Ground-state energy of soft matter on a line with the soft-core repulsion 1/(1 + (r/4.85)⁸)

Identical classical particles lie on a line at mean density 1, with the pair energy v(r) = 1/(1 + (r/4.85)⁸). They may coincide. Bound e₀, the infimum of the energy per particle e over all periodic configurations, with any cell and any number of particles in it.

Bounds are rounded outwards (lower ones down, upper ones up). Unless stated otherwise, gaps come from the printed bounds, and shares of the gap are rounded so that they add up.

Poisson summation gives, for any smooth and rapidly falling radial h,
e = [ĥ(0) − h(0)]/2 + ½ Σ n (v − h)(r) + ½ Σ m ĥ(k),
where n is the mean number of partners at distance r, m ≥ 0 is the Bragg intensity at |k| > 0 (1 for each reciprocal vector of a lattice), and transforms use exp(−2πik·x). The first term is Cohn and Kumar's bound if h ≤ v and ĥ ≥ 0. Numerically v̂(0) = 9.954, and v̂ dips to −1.3 at k = 0.14, so h = v isn't allowed. The evenly spaced crystal has its first Bragg shell at 1.000, and putting that at the dip would take (1.000/0.14) = 7.1 particles per site.

The best trial crystal from a wider scan, and four of its rivals, with each pair on a site costing v(0) = 1. Both v and e use the unrounded r, and e covers all shells, with the tail bounded.
crystal | per site | first three r (n) on other sites | v(r) | e, at most
evenly spaced | 7 | 7 (14), 14 (14), 21 (14) | 0.0504, 0.000207, 8.09×10⁻⁶ | 3.3546
evenly spaced | 6 | 6 (12), 12 (12), 18 (12) | 0.154, 0.000711, 2.78×10⁻⁵ | 3.430
evenly spaced | 8 | 8 (16), 16 (16), 24 (16) | 0.0179, 7.13×10⁻⁵, 2.78×10⁻⁶ | 3.644
evenly spaced | 9 | 9 (18), 18 (18), 27 (18) | 0.00706, 2.78×10⁻⁵, 1.08×10⁻⁶ | 4.064
evenly spaced | 5 | 5 (10), 10 (10), 15 (10) | 0.439, 0.00305, 0.000119 | 4.213
Thick alternating slabs of two crystals do better: evenly spaced with 7 per site (volume 0.96 per particle, e ≤ 3.4821) and evenly spaced with 6 per site (volume 1.08 per particle, e ≤ 3.0403). The lever rule gives them 2/3 and 1/3 of the particles, so e₀ ≤ 3.3349.

A certificate of degree 3. With x = 0.02πr² and y = πk²/0.02, the transform takes x, x², x³ times e⁻ˣ to 0.5 − y, 0.75 − 3y + y², 1.875 − 11.25y + 7.5y² − y³ times 0.02^(−1/2) e⁻ʸ. So
h = (0.9999 + 0.2114x + 0.08765x² − 0.05004x³) e⁻ˣ has
ĥ = 0.02^(−1/2) (1.0775125 + 0.0886y − 0.28765y² + 0.05004y³) e⁻ʸ.
Interval arithmetic proves h ≤ v and ĥ ≥ 0. It's nearly tight at r = 0 (v = 1.000, h = 0.9999), r = 6.59 (v = 0.07925, h = 0.07920) and k = 0.15 (ĥ = 0.0014). With ĥ(0) = 7.6192 it gives e₀ ≥ 3.309.

Higher degrees, verified in the same way, with the best of five widths. Gaps are relative to the correlation energy, 1.642, by which the upper bound undercuts the 4.977 of uncorrelated particles. The shells (uncertified) are the first with a weight over 0.001 in the relaxed optimum, the cheapest n, m ≥ 0 that obey Poisson's formula to that degree. No configuration need have them.
degree | x/πr² | r (n) | k (m) | lower bound | gap | seconds (for that width)
3 | 0.02 | 0 (5.56), 6.589 (13.3) | 0.153 (2.04) | 3.3105 | 1.5% | 0.04
7 | 0.012 | 0 (5.6), 6.604 (13.2), 13.209 (13.2) | 0.151 (2) | 3.3194 | 0.94% | 0.07
15 | 0.015 | 0 (5.6), 6.604 (13.2), 13.208 (13.2) | 0.151 (2), 0.303 (2) | 3.3195 | 0.94% | 0.2
Degrees 27 and 41 gave no better verified bound. So 3.3195 ≤ e₀ ≤ 3.3349.

The gap, from unrounded values, shell by shell in the best trial state (within a slab, m is multiplied by its density):
crystal, per site | shell | n or m | share of gap
evenly spaced, 7 | r = 0 | 6 | under 0.1%
evenly spaced, 7 | r = 6.72 | 14 | 5.1%
evenly spaced, 7 | k = 0.149 | 2.08 | 1.2%
evenly spaced, 7 | k = 0.298 | 2.08 | 0.3%
evenly spaced, 6 | r = 0 | 5 | under 0.1%
evenly spaced, 6 | r = 6.48 | 12 | 3.4%
evenly spaced, 6 | k = 0.154 | 1.85 | 0.3%
evenly spaced, 6 | k = 0.309 | 1.85 | under 0.1%
The density difference between the slabs, which is intensity near k = 0, supplies 77.0%. Farther shells supply 12.7%.

The last h also proves e₀ ≥ 3.8195ρ − 0.5 at every density ρ. If no two particles are closer than r₀, h ≤ v is only needed beyond it, and degree 41 gives e ≥ 3.3220 for r₀ = 0.1, e ≥ 3.3302 for r₀ = 0.2 and e ≥ 3.3436 for r₀ = 0.3. So no configuration that keeps all particles 0.3 apart can reach e₀.

The relaxed optimum ignores that particles are indivisible. Its shells, unrounded, give the count X in a random interval of length 6.6 the variance 0.025, but an integer with that mean has at least 0.24. Averaging (X − 6)(X − 7) ≥ 0 gives Yamada's condition Σ n γ(r) ≥ 37.2, where γ is the overlap of two such windows, which ends at r = 6.6. So h + λγ ≤ v adds 18.6λ to the bound. With λ ≈ 0.0041 and a new h of degree 15, 3.3197 ≤ e₀ ≤ 3.3349, which closes 1.3% of the gap. The first shells move to r (n) = 0 (5.62), 6.565 (3.89), 6.637 (9.34), 13.228 (13.2).